Ground-state bootstrap of two coupled Kerr oscillators with two-photon driving

Bosonic modes a and b have, with no cut-off on the number of quanta,
  H = a†²a² + a†a + 3(a†² + a²) + b†²b² + b†b + 3(b†² + b²) + 0.25(a†²b + b†a²) + 0.5(a†b† + ab).
Bound its lowest eigenvalue E₀ on both sides.

Bounds, including derived ones, are rounded outwards (lower ones down, upper ones up). Widths and growth factors come from the printed numbers, and keep two significant digits.

Means are taken in a ground state, averaged over complex conjugation, so they are real. The equations of motion are
  [a, H] = 2a†a² + 0.5a†b + 6a† + a + 0.5b†
  [b, H] = 2b†b² + 0.25a² + 0.5a† + 6b† + b
Stationarity, ⟨[O, H]⟩ = 0, gives
  O = a: 2⟨a†a²⟩ + 0.5⟨b†a⟩ + 7⟨a⟩ + 0.5⟨b⟩ = 0
  O = b: 2⟨b†b²⟩ + 0.25⟨a²⟩ + 0.5⟨a⟩ + 7⟨b⟩ = 0
  O = a²: 4⟨a†a³⟩ + ⟨a†ab⟩ + 4⟨a²⟩ + 12⟨a†a⟩ + ⟨b†a⟩ + 0.5⟨b⟩ + 6 = 0
  O = a†b: −2⟨a†b†a²⟩ + 2⟨b†²ab⟩ + 0.25⟨a†a²⟩ − 0.5⟨b†ab⟩ + 0.5⟨a²⟩ − 0.5⟨b²⟩ = 0
  O = ab: 2⟨a†a²b⟩ + 2⟨b†ab²⟩ + 0.25⟨a³⟩ + 0.5⟨b†²a⟩ + 0.5⟨a†a⟩ + 2⟨ab⟩ + 12⟨b†a⟩ + 0.5⟨b†b⟩ + 0.5 = 0
No operator lowers the ground energy, so ⟨O†[H, O]⟩ ≥ 0:
  O = a: −2⟨a†²a²⟩ − 0.5⟨b†a²⟩ − 6⟨a²⟩ − ⟨a†a⟩ − 0.5⟨ab⟩ ≥ 0
  O = a†: 2⟨a†²a²⟩ + 0.5⟨b†a²⟩ + 6⟨a²⟩ + 5⟨a†a⟩ + 0.5⟨ab⟩ + 1 ≥ 0
  O = b: −2⟨b†²b²⟩ − 0.25⟨b†a²⟩ − 0.5⟨ab⟩ − 6⟨b²⟩ − ⟨b†b⟩ ≥ 0
  O = b†: 2⟨b†²b²⟩ + 0.25⟨b†a²⟩ + 0.5⟨ab⟩ + 6⟨b²⟩ + 5⟨b†b⟩ + 1 ≥ 0
  O = a†a: −⟨b†a²⟩ − 12⟨a²⟩ − 0.5⟨ab⟩ ≥ 0
  O = a†b: 2⟨a†²b†a²b⟩ − 2⟨a†b†²ab²⟩ − 0.25⟨a†b†a³⟩ + 0.5⟨b†²a²b⟩ − 0.5⟨a†a²b⟩ + 6⟨b†a²b⟩ − 6⟨a†ab²⟩ + 4⟨a†b†ab⟩ + 0.5⟨b†ab²⟩ − 2⟨b†²b²⟩ − 0.25⟨b†a²⟩ − ⟨ab⟩ − 6⟨b²⟩ ≥ 0

For a short certificate, H equals −16.2 + v†Gv, where the positive pivots of G's Gaussian elimination show that it is a sum of squares:
  v = (b², a², b, a, b†, a†, 1), G = [1, 0, 0, 0, 0, 0, 2.776; 0, 1, 0.25, 0, 0, 0, 2.76; 0, 0.25, 0.769, −0.2192, 0.224, 0.2352, 0.165; 0, 0, −0.2192, 0.7812, 0.2648, 0.24, 0.17; 0, 0, 0.224, 0.2648, 0.231, 0.2192, −0.165; 0, 0, 0.2352, 0.24, 0.2192, 0.2188, −0.17; 2.776, 2.76, 0.165, 0.17, −0.165, −0.17, 15.7502], pivots ≈ 1.0, 1.0, 0.71, 0.71, 0.0033, 0.0018, 0.035
So E₀ ≥ −16.2.

By themselves, squares O†O with O above degree 2 add nothing, since their leading terms can't cancel. They count in the rows that impose both ⟨O†O⟩ ≥ 0 and ⟨O†[H, O]⟩ ≥ 0. The table has the least and greatest ⟨H⟩ that the constraints allow, for all O up to a degree, from exactly checked semidefinite duals. The width between them is relative to 0.0271, the best upper bound's gain over the best coherent state, whose energy is about −15.3214.

constraints | free moments | lower | upper | width | seconds
squares only | 37 | −15.7965 | none | — | 0.04
both, degree 2 | 55 | −15.7965 | −7.1084 | 320 | 0.1
both, degree 3 | 126 | −15.3582 | −10.4376 | 180 | 2
both, degree 4 | 236 | −15.348510 | −15.2706 | 2.9 | 26

A trial state with 30 oscillator states a mode gives E₀ ≤ −15.348468. With constraints left out at degree 3, each bound's distance from the opposite end of the best interval, [−15.348510, −15.348468], grows by the factor in brackets:

restriction | lower | upper
O above degree 2 only annihilates | −15.7419 (×40) | −10.1691 (×1.1)
O above degree 2 has at most one creation operator | −15.3758 (×2.8) | −10.3278 (×1.0)
no O above degree 2 mixes modes | −15.3780 (×3.0) | −10.3494 (×1.0)
⟨O†[H, O]⟩ ≥ 0 only to degree 2, stationarity kept | −15.3585 (×1.0) | −10.3841 (×1.0)
⟨O†O⟩ only to degree 2 | −15.4050 (×5.8) | −9.8301 (×1.1)

With ⟨H⟩ at most the trial state's energy, the constraints bound other means, beside uncertified values.

mean of | certified at degree 3 | an optimum with squares only
a†a | [2.747, 2.768] | 2.56
b†b | [2.734, 2.756] | 2.55
a†²a² | [7.762, 7.805] | 7.82
a† + a | [−0.2230, −0.2186] | −0.21
a†² + a² | [−5.534, −5.515] | −5.54
a†b + b†a | [5.435, 5.491] | 5.08
a†b† + ab | [−5.561, −5.516] | −5.58
a†b†ab | [7.680, 7.750] | 7.78

The best coherent state, rounded to a = −0.1 + 1.7i and b = 0.1 + 1.7i, gives E₀ ≤ −15.2730. The ratio ⟨a†²a²⟩/⟨a†a⟩² is in [1.013, 1.035], so the quanta are bunched. The variance of a + a† is in [0.910, 0.974], below the vacuum's 1. The covariance of a†a and b†b is positive, in [0.05, 0.24].